Free energy of a spin-2 Heisenberg cluster of five sites

Quantum spins a, b, c, d, e of size 2 have H = ΣJ S·S′ = −a·e + b·d + c·d + d·e. With ħ and Boltzmann's constant 1, bound F = −T ln Z at T = 3.

Bounds are rounded outwards (lower ones down, upper ones up), and the gaps between them come from the printed numbers.

There are 5⁵ = 3125 states. With X = S(S + 1) = 6, the means mₙ of Hⁿ over them are m₁ = 0, m₂ = ΣJ²XX′/3 = (6² + 3×6²)/3 = 48 and, with no triangles, m₃ = −ΣJ³XX′/6 = −(−6² + 3×6²)/6 = −12. Exact integer traces give the next ones as 29664/5, −4692, 5248512/5, −8154972/5.

Adding angular momenta, −a·e ≥ −4 and d·(b + c + e) ≥ −14, so H ≥ −18. Likewise −a·e ≤ 6 and d·(b + c + e) ≤ 12, so H ≤ 18.

Z/3125 is the mean over the spectrum of φ(x) = exp(−(1/3)x), whose derivatives alternate in sign. A Gauss, Radau or Lobatto rule replaces the spectrum by a few weighted nodes with the same first K moments. It fixes none, one or both of those two ends as nodes, and the others are the roots of an orthogonal polynomial. By Hermite's remainder it overestimates Z if it has a node at −18, and otherwise underestimates it.
K = 2: Radau gives (4/31) φ(−18) + (27/31) φ(8/3) ≈ 52.06 + 0.36, so F ≥ −36.020.
   Radau gives (27/31) φ(−8/3) + (4/31) φ(18) ≈ 2.119 + 0.0003, so F ≤ −26.394.
K = 3: Lobatto gives (187/2490) φ(−18) + 0.8519 φ(1/23) + (181/2478) φ(18) ≈ 30.298 + 0.840 + 0.0002, so F ≥ −34.457.
   Gauss, from the roots of 4x² + x − 192, gives 0.4910 φ((−1 − √3073)/8) + 0.5090 φ((−1 + √3073)/8) ≈ 5.156 + 0.053, so F ≤ −29.092.
K = 4: Radau, from the roots of 905x² − 4306x − 31354, gives 0.03561 φ(−18) + 0.6124 φ(−3.970) + 0.3520 φ(8.728) ≈ 14.37 + 2.30 + 0.02, so F ≥ −32.586.
   Radau, from the roots of 935x² + 4766x − 32794, gives 0.33948 φ(−8.9961) + 0.62656 φ(3.8988) + 0.033956 φ(18) ≈ 6.810 + 0.171 + 8×10⁻⁵, so F ≤ −29.971.
K = 5: Lobatto, from the roots of 460895x² − 18485x − 16062389, gives 0.024016 φ(−18) + 0.4750 φ(−5.883) + 0.4795 φ(5.924) + 0.02145 φ(18) ≈ 9.689 + 3.376 + 0.067 + 5×10⁻⁵, so F ≥ −31.867.
   Gauss, from the roots of x³ + 0.726129x² − 123.418x − 22.8542, gives 0.184648 φ(−11.3877) + 0.6111 φ(−0.1850) + 0.2043 φ(10.85) ≈ 8.220 + 0.650 + 0.005, so F ≤ −30.691.
K = 6: Radau, from the roots of x³ − 6.2010x² − 90.459x + 217.14, gives 0.015429 φ(−18) + 0.31028 φ(−8.1555) + 0.54074 φ(2.188) + 0.13355 φ(12.17) ≈ 6.225 + 4.703 + 0.261 + 0.002, so F ≥ −31.387.
   Radau, from the roots of x³ + 7.08757x² − 90.9921x − 245.974, gives 0.121358 φ(−12.7206) + 0.5410 φ(−2.406) + 0.3245 φ(8.039) + 0.01317 φ(18) ≈ 8.425 + 1.206 + 0.022 + 3×10⁻⁵, so F ≤ −30.943.

Twenty traces took 4 s. Gaps are relative to −T ln 3125 − F, which is 7.02 at the last row's midpoint, and some odd K are skipped.
K | F ≥ | F ≤ | gap
6 | −31.387 | −30.943 | 6.3%
7 | −31.246 | −31.090 | 2.2%
8 | −31.183 | −31.134 | 0.70%
9 | −31.167 | −31.153 | 0.20%
10 | −31.1613 | −31.1577 | 0.051%
12 | −31.15977 | −31.15957 | 0.0028%
14 | −31.1596779 | −31.1596705 | 0.00011%
15 | −31.1596753 | −31.1596738 | 2.1×10⁻⁵%
For the lower bound at K = 6, the bond-by-bond floor −22 gives −31.745, and the floor −17.85 from a certified diagonalization gives −31.376.

Lieb's coherent-state bounds put Z/3125 between those of classical spins of lengths S and S + 1. On this tree they are products of sinh(u)/u over bonds, where u is |J|/T times the two lengths. The shorter spins have u = 4/3 (×4) and the longer ones 3 (×4), so −38.62 ≤ F ≤ −27.50.

The susceptibility has χT = tr M²e^(−H/T)/Z, with M = ΣSᶻ. The same rules bound that trace, on the spectrum weighted by M², and it is divided by the opposite bound on Z. The mean of M² over all states is ΣX/3 = 10, that of M²H is (2/9)ΣJXX′ = 16, and higher powers of H give 528, 6968/5, 345328/5, 791144/5. With K = 12:
T | F ≥ | F ≤ | χT ≥ | χT ≤
12 | −98.557 | −98.556 | 8.899 | 8.900
6 | −52.159 | −52.158 | 8.413 | 8.414
3 | −31.160 | −31.159 | 8.938 | 8.940
3/2 | −22.94 | −22.90 | 10.83 | 11.23
3/4 | −20.10 | −19.79 | 8.99 | 18.92